Stability against breakup of charges (−2, −1, +6, −3) of masses (10, 1.5, 1, 1) in a plane

Four point charges move in a continuous plane, with H = Σ pᵢ²/2mᵢ + Σᵢ<ⱼ qᵢqⱼ/rᵢⱼ and ħ = 1. Particles 1 to 4 have charges −2, −1, +6, −3 and masses 10, 1.5, 1, 1. E is the bottom of the spectrum, at zero total momentum. Labels such as 13 name groups of particles. Is there a bound state, and by how much?

All bounds are rounded outwards (lower ones down, upper ones up). Percentages come from the printed numbers and, except the first trial function's, are rounded down.

By the HVZ theorem the continuum starts at the lowest breakup into two fragments. A trial energy proves binding only against lower bounds on those. A fragment with no attraction counts as 0, and a pair with attraction −g/r and ν = 1/mᵢ + 1/mⱼ has −2g²/ν. Triples are bounded below by a verified local energy (Barta) or by their pairs. Upper bounds come from Gaussians or from their own breakups. Rounded outwards:
13: g = 12, ν = 1.1, energy [−261.82, −261.81]
23: g = 6, ν = 5/3, energy −43.2
34: g = 18, ν = 2, energy −324
123: [−298.20, −296.20], at least 13% below its pair 13
134: [−487.34, −485.23], at least 49% below its pair 34
234: [−342.55, −341.02], at least 5.2% below its pair 34

The breakups are:
fragments | their charges | energy
134 + 2 | +1, −1 | [−487.34, −485.23]
234 + 1 | +2, −2 | [−342.55, −341.02]
12 + 34 | −3, +3 | −324
123 + 4 | +3, −3 | [−298.20, −296.20]
13 + 24 | +4, −4 | [−261.82, −261.81]
14 + 23 | −5, +5 | −43.2
124 + 3 | −6, +6 | 0
The lowest is 134 + 2. If the lowest breakup has oppositely charged fragments, their 1/r tail binds them. Here every breakup is of that type. So the system is bound whatever a trial function gives.

A first trial function is exp(−Σ aᵢⱼrᵢⱼ²), with a₁₃ = 150, a₂₃ = 0.62, a₃₄ = 89 and the rest zero. Its kinetic energy is Σaν ≈ (150 × 1.1 + 0.62 × 5/3 + 89 × 2) ≈ 344. Each ⟨1/r⟩ is √(2π/Ω), where Ω is the pair's resistance in a network of conductances aᵢⱼ: Ω₁₂ = 1.620, Ω₁₃ = 0.006667, Ω₁₄ = 0.01790, Ω₂₃ = 1.613, Ω₂₄ = 1.624, Ω₃₄ = 0.01124. The potential energy is 2 × 1.969 − 12 × 30.70 + 6 × 18.74 − 6 × 1.974 + 3 × 1.967 − 18 × 23.64 ≈ −683. The total, about −339, is 30% short of −487.34.

Sums of such Gaussians, with every aᵢⱼ locally optimized as a random search adds terms, under a growing cap on their widths, give in ball arithmetic the upper bounds U. Margins are relative, and rounded down.
Gaussians | U | margin below −487.34 | below −485.23 (no proof) | seconds
1 | −365 | −25.2% | −24.8% | 0.02
3 | −456 | −6.44% | −6.03% | 0.07
8 | −482 | −1.10% | −0.666% | 0.3
20 | −487.63 | 0.0595% | 0.494% | 0.8
60 | −489.03 | 0.346% | 0.783% | 2.5
200 | −489.19 | 0.379% | 0.816% | 12

U first passes −487.34 with 20 Gaussians. The system is bound, by at least 1.85. A separate splitting of H into triples gives E ≥ −498.8, so the binding energy is at most 13.6.

In the last trial state (⟨1/r⟩ is rounded so as to raise the energy, and ⟨r⟩ is uncertified):
pairs | qᵢqⱼ | ⟨1/r⟩ | ⟨r⟩ | ⟨r⟩ of the pair alone
12 | +2 | 6.9236 | 0.286 | –
13 | −12 | 42.245 | 0.0475 | 0.0458
14 | +6 | 22.810 | 0.0705 | –
23 | −6 | 7.2690 | 0.288 | 0.139
24 | +3 | 6.4100 | 0.294 | –
34 | −18 | 33.209 | 0.0606 | 0.0556